Nucleation of superconductivity at a surface in a reversing magnetic field

The linearized Ginzburg–Landau operator H = −∂²/∂x² + (−i∂/∂y − A(x))² + V(x) acts in the continuum half-plane, with ∂ψ/∂x = 0 at x = 0. The field B = A′ is −2 for 0 < x < 1.5, 1 for 1.5 < x < 2.5 and 1 for x > 2.5, and A(0) = 0. V is 0.5 for 0 < x < 1.5 and −0.5 for 1.5 < x < 2.5, and otherwise 0. Enclose E, the bottom of the spectrum.

Bounds are rounded outwards (lower ones down, upper ones up), and the least values of G and the parabolas' minima are rounded down. Gaps come from the printed numbers.

Here A = −2x, x − 4.5 and x − 4.5 in turn. For ψ = e^(iky)f(x), the potential for f is (A − k)² + V, with lowest level E(k).

From above, take f = 9 + 16x − 4x² on 0 < x < 4.5, and 0 elsewhere.
x | ∫f² | ∫f′² | ∫Af² | ∫A²f²
0 to 1.5 | 2574/5 | 168 | −19359/20 | 74358/35
1.5 to 2.5 | 9128/15 | 16/3 | −4564/3 | 80912/21
2.5 to 4.5 | 7936/15 | 992/3 | −2240/3 | 24064/21
The best k is ⟨A⟩ ≈ −1.95833, with energy 0.3050 + 4.3109 − 3.8351 − 0.0284 (the last from V), so E ≤ 0.753.

At k = −2.1, for any continuous F, expanding ∫(f′ + Ff)² ≥ 0 bounds E(k) by the least of G = F′ − F² + (A + 2.1)² + V.
x | F | G | least
0 to 0.25 | −2.24x | 2.67 − 8.4x − 1.0176x² | 0.506
0.25 to 0.5 | −0.39 − 0.68x | 4.0779 − 8.9304x + 3.5376x² | 0.497
0.5 to 0.75 | −0.79 + 0.12x | 4.4059 − 8.2104x + 3.9856x² | 0.490
0.75 to 1 | −0.97 + 0.36x | 4.3291 − 7.7016x + 3.8704x² | 0.497
1 to 1.25 | −0.97 + 0.36x | 4.3291 − 7.7016x + 3.8704x² | 0.497
1.25 to 1.5 | −0.67 + 0.12x | 4.5811 − 8.2392x + 3.9856x² | 0.509
1.5 to 1.75 | −1.51 + 0.68x | 3.6599 − 2.7464x + 0.5376x² | 0.500
1.75 to 2 | −1.79 + 0.84x | 2.8959 − 1.7928x + 0.2944x² | 0.487
2 to 2.25 | −2.11 + x | 1.8079 − 0.58x | 0.502
2.25 to 2.5 | −2.47 + 1.16x | 0.3191 + 0.9304x − 0.3456x² | 0.485
2.5 to 2.75 | −1.47 + 0.76x | 4.3591 − 2.5656x + 0.4224x² | 0.498
2.75 to 3 | −1.58 + 0.8x | 4.0636 − 2.272x + 0.36x² | 0.487
3 to 3.25 | −1.7 + 0.84x | 3.71 − 1.944x + 0.2944x² | 0.501
3.25 to 3.5 | −1.7 + 0.84x | 3.71 − 1.944x + 0.2944x² | 0.500
above 3.5 | −1.91 + 0.9x | 3.0119 − 1.362x + 0.19x² | 0.571
The boundary term has the right sign, as F(0) = 0 ≥ 0, so E(−2.1) ≥ 0.485, against an uncertified estimate of 0.617.

Outside −5.5 ≤ k ≤ 2.5, |A − k| ≥ 2.5 for 0 ≤ x ≤ 2.5. Any zero of A − k then has 2.5 magnetic lengths of uniform field on each side. Cut out with Neumann ends, that oscillator starts above 0.98|B|, and the potential is higher everywhere else, so E(k) ≥ 0.98. In between, E(k) − k² is a minimum of functions linear in k, so it's concave and lies above its chords. Fine step potentials bound E(k) at each node:
k | E(k) ≥ | parabola below E back to the last node (rounded) | its minimum
−5.5 | 10.080 | – | –
−2.7 | 0.862 | k² + 4.9079k + 6.8232 | 0.862 at −2.7
−2.2 | 0.625 | k² + 4.4260k + 5.5222 | 0.624 at −2.21
−2.09 | 0.617 | k² + 4.2173k + 5.0630 | 0.616 at −2.11
−2 | 0.620 | k² + 4.1233k + 4.8667 | 0.616 at −2.062
−1.7 | 0.685 | k² + 3.9167k + 4.4533 | 0.618 at −1.96
−1 | 0.929 | k² + 3.0486k + 2.9776 | 0.654 at −1.52
−0.2 | 0.996 | k² + 1.2838k + 1.2128 | 0.800 at −0.64
0.7 | 0.999 | k² − 0.49667k + 0.85667 | 0.794 at 0.25
1.6 | 0.999 | k² − 2.3000k + 2.1190 | 0.796 at 1.15
2.5 | 0.999 | k² − 4.1000k + 4.9990 | 0.796 at 2.05
The weakest stretch, −2.09 to −2, gives E ≥ 0.616.

Finite elements at k = −2.081 give E ≤ 0.617188. Adding nodes where the bound is weakest, with each E(k) bounded to five places:
nodes | weakest k | lower | gap/max abs(B) | seconds
2 | −0.93 | −11 | 5.8 | 0.4
4 | −2.23 | −0.6 | 0.61 | 0.8
7 | −2.40 | 0.46 | 0.079 | 1
11 | −2.06 | 0.61649 | 3.5e-4 | 2
14 | −2.08 | 0.617091 | 4.9e-5 | 3
With 14 nodes, the parabolas stay above the unrounded upper bound outside [−2.11, −2.06], so any minimizing k lies there.

At k = −2.081, ⟨x⟩ ≈ 2.11, ⟨(A − k)²⟩ ≈ 0.375 and E″ ≈ 1.1, and the regions hold 0.2140, 0.4746 and 0.3114 of the state (uncertified). The band dips at least 0.382 below the bulk Landau level 1.